The π population of C6 in hypoxanthine from density matrices under an energy cap

Hypoxanthine, C₅H₄N₄O, has the SMILES O=c1[nH]cnc2[nH]cnc12, whose order numbers its heavy atoms. It is held planar, with these (y, z) in Å: O1 (2.23, −1.77), C2 (1.15, −1.22), N3 (−0.06, −2.01), C4 (−1.34, −1.53), N5 (−1.66, −0.27), C6 (−0.56, 0.54), N7 (−0.56, 1.91), C8 (0.76, 2.31), N9 (1.60, 1.30), C10 (0.79, 0.18). Hydrogens lie on the outer bisectors, with N–H = 1.01 Å and C–H = 1.09 Å. Ĥ is the Coulomb Hamiltonian of 8 of its 12 valence π electrons (62 electrons in all are frozen) in 8 orbitals: π₃² π₄² π₅² π₆² of Hartree–Fock (RHF) in 6-31G, and the 4 virtual π combinations closest to the STO-3G space. Its rounded integrals define a finite-basis problem, not the continuum one. Energies are in mEh, with totals counted from E(RHF) = −484.106 Eh. The Fock levels are π₃ −535 (28% on O1), π₄ −438 (29% on N3), π₅ −419 (39% on N7), π₆ −322 (22% on C10), π₇ 163 (37% on C4), π₈ 194 (35% on C2), π₉ 267 (33% on C8) and π₁₀ 396 (27% on C10). Percentages are uncertified weights of orbitals on atoms and, below, of vectors in excitations i → a of the RHF determinant (only the largest are listed).

ψ is the lowest of 1764 ¹A′ states (in Cs), and A is the π population of C6, the number of electrons in its atomic orbital. Operators are projected on these states. Atomic orbitals are the valence STO-3G functions, projected on all valence π orbitals, inactive ones included, and Löwdin-orthogonalized. Enclose ⟨A⟩ in ψ by semidefinite programs over the 1108 elements of the one- and two-electron density matrices, given the electron number N, the spin S and an upper bound U on the energy. Bounds are rounded outwards. Widths are taken from the printed bounds; other table entries, intermediate steps and diagnostics use unrounded values.

The one-electron matrix of A has the rounded eigenvalues 0 (×7), 0.791, and the frozen electrons add 0.418. Filling the unrounded ones from either end with 4 pairs gives A₋ = 0.41 ≤ A ≤ A₊ = 2. Shell by shell, RHF gives 0.4183 (frozen electrons) + 2×0.0264 (π₃) + 2×0.1003 (π₄) + 2×0.0092 (π₅) + 2×0.1467 (π₆) ≈ 0.984. Every state has ⟨O†O⟩ ≥ 0 for O ~ aa (D), a†a† (Q) and a†a (G), and ⟨O†O + OO†⟩ ≥ 0 for aaa (T1). For O ~ a†a that keep its spin and spatial symmetry, the eigenstate ψ also obeys 28 Brillouin equations ⟨[Ĥ, O]⟩ = 0 (B) and, being the lowest, stability, ⟨[O†, [Ĥ, O]]⟩ ≥ 0 (St). So ⟨A⟩ lies between the extremes of A over all density matrices that pass these tests and have ⟨Ĥ⟩ ≤ U; no gap is needed. With U = −69.42, from full CI, verified dual solutions give these intervals, whose widths are in units of 0.0191, the distance from RHF's 0.9836 to the uncertified true 1.0027:
conditions | largest block | seconds | energy ≥ | ⟨A⟩ | width
D and occupations ≤ 2 | 36 | 1.5 | −1817 | [0.41, A₊] | 83
DQ | 36 | 2.2 | −715 | [0.48, 1.76] | 67
DQG | 64 | 4.1 | −87 | [0.81, 1.21] | 21
DQG + B | 64 | 3.6 | −87 | [0.93, 1.09] | 8.4
DQG + T1 | 168 | 11 | −73.5 | [0.90, 1.11] | 11
DQG + T1 + B | 168 | 10 | −73.5 | [0.969, 1.040] | 3.7

B removes 60% of the DQG width. It cannot raise the energy bound, since the relaxed set is closed under orbital rotations. T1 takes the distance from that bound to U from 17.58 to 4.08, for which a square-root law predicts a width of 0.4×√(4.08/17.58) ≈ 0.19; it is 0.21. Keeping occupations between 0 and 2, DQG + B gives [0.90, 1.12] without D, [0.91, 1.11] without Q and [0.57, 1.69] without G.

On states of this N and S, with the squares O†O sorted by O's spin, the DQG certificates read, with rounded multipliers, A − 0.81 ⪰ 0.00549(U − Ĥ) + squares, whose mean in ψ includes 38% from singlet G, 27% from triplet G and 19% from singlet D; and 1.21 − A ⪰ 0.00588(U − Ĥ) + squares, whose mean in ψ includes 38% from singlet G, 27% from triplet G and 14% from singlet D. DQG's extreme one-electron density matrices (uncertified) differ most in:
element | of A | at the minimum | in ψ | at the maximum
π₆–π₇ | 0.162 | −0.126 | 0.042 | 0.174
π₆–π₁₀ | 0.16 | −0.090 | −0.004 | 0.091
π₆–π₈ | 0.108 | −0.075 | 0.019 | 0.082
π₄–π₇ | 0.134 | −0.067 | −0.016 | 0.089
The minimum has |⟨[Ĥ, O]⟩| = 97 for the rotation of π₆ into π₇, and a violated doublet T1 condition, led by a(π₆) a(π₆) a(π₈). The maximum has |⟨[Ĥ, O]⟩| = 110 for the rotation of π₆ into π₁₀, and a violated doublet T1 condition, led by a(π₅) a(π₅) a(π₉).

Looser caps give these intervals, beside the extremes over genuine states under the same cap:
cap U | all ¹A′ states (uncertified) | DQG | DQG + B | DQG + B + St
none | – | [0.41, A₊] | [0.41, A₊] | [0.49, 1.76]
0 (RHF) | [0.62, 1.41] | [0.59, 1.46] | [0.82, 1.22] | [0.82, 1.22]
−65.2 (CISD) | [0.90, 1.10] | [0.78, 1.24] | [0.92, 1.10] | [0.92, 1.10]
−69.42 (full CI) | [0.9977, 1.0077] | [0.81, 1.21] | [0.93, 1.09] | [0.93, 1.09]

Under the RHF cap, DQG + B gives a narrower interval than perfect knowledge of which density matrices belong to states would. With no cap, B and St leave 80% of DQG's interval, and B alone 100%. Every interval contains the RHF value, 0.9836, so the direction of the correlation shift is not decided.